Casimir bounds for Fe₁₀Cr₆ as a 16-site fragment of the honeycomb lattice

Sites 1, 3, 4, 5, 7, 10, 12, 14, 15, 16 are Fe³⁺ (s = 5/2); sites 2, 6, 8, 9, 11, 13 are Cr³⁺ (s = 3/2). H = Σ J Sᵢ·Sⱼ over 17 bonds (model values, cm⁻¹):
J = 50 on 1–3, 3–4, 4–7, 12–15, 14–15, 14–16
J = 12 on 8–9
J = 10 on 2–5, 3–6, 5–6, 6–8, 7–9, 8–11, 9–12, 10–11, 10–13, 11–14
Bound E₀, the lowest of its 2.5×10¹¹ energies, by splitting H into solvable pieces.

Bounds, including those in the coupled state's steps, are rounded outwards (lower ones down, upper ones up). Gaps, the slack and its shares come from the printed numbers.

If H is a sum of pieces, E₀ is at least the sum of their lowest eigenvalues. S(A) sums the spins on the sites A, so S(A)² = Σ s(s+1) + 2Σ Sᵢ·Sⱼ. Two such spins of sizes a and b, coupled to c (written a ⊗ b → c), have S(A)·S(B) = [c(c+1) − a(a+1) − b(b+1)]/2. Images are under (1 16)(2 13)(3 14)(4 15)(5 10)(6 11)(7 12).

Minimizing each bond, E₀ ≥ −6×50×(5/2)×(5/2 + 1) − 8×10×(3/2)×(5/2 + 1) − 2×10×(3/2)×(3/2 + 1) − 12×(3/2)×(3/2 + 1) = −3165. That would need S₃·S(1,4,6) = −2×8.75 − 5.25 = −22.75, below its minimum −18.75.

A star is a site with some of its neighbours. A linear program shares the couplings among stars:
  10 S₃·S(1,4,6) ≥ −10×(5/2)×(13/2 + 1) = −187.5; likewise S₁₄·S(11,15,16)
  10 S₈·S(6,9,11) ≥ −10×(3/2)×(9/2 + 1) = −82.5
  40 S₃·S(1,4) ≥ −40×(5/2)×(5 + 1) = −600; likewise S₁₄·S(15,16)
  10 S₅·S(2,6) ≥ −10×(5/2)×(3 + 1) = −100; likewise S₁₀·S(11,13)
  10 S₇·S(4,9) ≥ −10×(5/2)×(4 + 1) = −125; likewise S₁₂·S(9,15)
  40 S₄·S₇ ≥ −40×(5/2)×(5/2 + 1) = −350; likewise S₁₂·S₁₅
  2 S₈·S₉ ≥ −2×(3/2)×(3/2 + 1) = −7.5
Pairs in several pieces get their full J: 40 + 10 = 50 on 1–3, 3–4, 4–7; 10 + 2 = 12 on 8–9 (and pairs equivalent by symmetry). So E₀ ≥ −2×187.5 − 82.5 − 2×600 − 2×100 − 2×125 − 2×350 − 7.5 = −2815.

Any state's mean energy bounds E₀ from above. A collinear state with 3, 5, 7, 8, 10, 12, 14 down satisfies every bond and gives −6×312.5 − 8×37.5 − 27 − 2×22.5 = −2247. In a coupled state Sᵢ acts as gᵢS(A) (projection theorem), with g = 1 at first. Joining A to B adds the energy K times the product S(A)·S(B), where K = Σ J gᵢgⱼ over the bonds between them:
  Align S(1,4) to 5: g = 1/2.
  Align S(3,7) to 5: g = 1/2.
  Align S(9,11) to 3: g = 1/2.
  Align S(12,14) to 5: g = 1/2.
  Align S(15,16) to 5: g = 1/2.
  S₂ with S₅, 3/2 ⊗ 5/2 → 1: product (2 − 3.75 − 8.75)/2 = −5.25, K = 10, energy −52.5; g scales by (3.75 − 5.25)/2 = −3/4 and 7/4.
  S(2,5) with S₆, 1 ⊗ 3/2 → 1/2: product (0.75 − 2 − 3.75)/2 = −2.5, K = 10×(7/4) = 17.5, energy −43.75; g scales by (2 − 2.5)/0.75 = −2/3 and 5/3.
  S(1,4) with S(2,5,6), 5 ⊗ 1/2 → 11/2: product (35.75 − 30 − 0.75)/2 = 2.5, K = 0, energy 0; g scales by (30 + 2.5)/35.75 = 10/11 and 1/11.
  S₁₀ with S₁₃, 5/2 ⊗ 3/2 → 1: product (2 − 8.75 − 3.75)/2 = −5.25, K = 10, energy −52.5; g scales by (8.75 − 5.25)/2 = 7/4 and −3/4.
  S₈ with S(10,13), 3/2 ⊗ 1 → 5/2: product (8.75 − 3.75 − 2)/2 = 1.5, K = 0, energy 0; g scales by (3.75 + 1.5)/8.75 = 3/5 and 2/5.
  S(1,2,4,5,6) with S(3,7), 11/2 ⊗ 5 → 1/2: product (0.75 − 35.75 − 30)/2 = −32.5, K = 3×50×(5/11)×(1/2) + 10×(5/33)×(1/2) = 1150/33, energy −37375/33; g scales by (35.75 − 32.5)/0.75 = 13/3 and −10/3.
  S(1…7) with S(9,11), 1/2 ⊗ 3 → 7/2: product (15.75 − 0.75 − 12)/2 = 1.5, K = 10×(−5/3)×(1/2) = −25/3, energy −12.5; g scales by (0.75 + 1.5)/15.75 = 1/7 and 6/7.
  S(1…7,9,11) with S(8,10,13), 7/2 ⊗ 5/2 → 1: product (2 − 15.75 − 8.75)/2 = −11.25, K = 10×(65/693)×(3/5) + 12×(3/7)×(3/5) + 10×(3/7)×(3/5) + 10×(3/7)×(7/10) > 9.219, energy < −103.7; g scales by (15.75 − 11.25)/2 = 9/4 and −5/4.
  S(1…11,13) with S(15,16), 1 ⊗ 5 → 6: product (42 − 2 − 30)/2 = 5, K = 0, energy 0; g scales by (2 + 5)/42 = 1/6 and 5/6.
  S(1…11,13,15,16) with S(12,14), 6 ⊗ 5 → 1: product (2 − 42 − 30)/2 = −35, K = 2×10×(9/56)×(1/2) + 3×50×(5/12)×(1/2) = 230/7, energy −1150.
So E₀ ≤ −2×52.5 − 43.75 − 37375/33 − 12.5 − 103.7 − 1150 < −2547.5, with S = 1.

method | certified E₀ | relative gap to −2647.8
17 bonds | ≥ −3165.0 | 20%
+ 30 stars | ≥ −2815.0 | 6.3%
+ mixtures of S(A)², S(B)², S(A)·S(B) on pairs, ≤ 6 connected sites, stars or bicliques (0.7 s) | ≥ −2815.0 | 6.3%
SDP, ⟨O†O⟩ ≥ 0 for O linear in the spins (64 moments, <0.1 s) | ≥ −3203.3 | 21%
collinear | ≤ −2247.0 | 15%
coupled | ≤ −2547.5 | 3.8%
matrix-product state (80 multiplets kept, S = 1, 3 s) | ≤ −2647.8 | 0

Uncertified ⟨Sᵢ·Sⱼ⟩, averaged over images, in the matrix-product state (coupled state in brackets): −7.78 (−7.34) on 1–3, −5.07 (−5.25) on 2–5, −6.89 (−7.34) on 3–4, −3.02 (−2.64) on 3–6, −7.78 (−7.34) on 4–7, −4.40 (−3.88) on 5–6, −2.46 (−1.76) on 6–8, −3.54 (−2.03) on 7–9, −2.71 (−2.89) on 8–9. The last split's slack, −2647.8 + 2815 = 167.2, divides among its pieces by how far their means in that state (from unrounded correlations) exceed their minima:
piece | mean | minimum | share with images
40 S₄·S₇ | −311.4 | −350 | 46%
40 S₃·S(1,4) | −586.8 | −600 | 16%
10 S₇·S(4,9) | −113.2 | −125 | 14%
10 S₃·S(1,4,6) | −177 | −187.5 | 13%
10 S₅·S(2,6) | −94.7 | −100 | 6%
10 S₈·S(6,9,11) | −76.4 | −82.5 | 4%
2 S₈·S₉ | −5.4 | −7.5 | 1%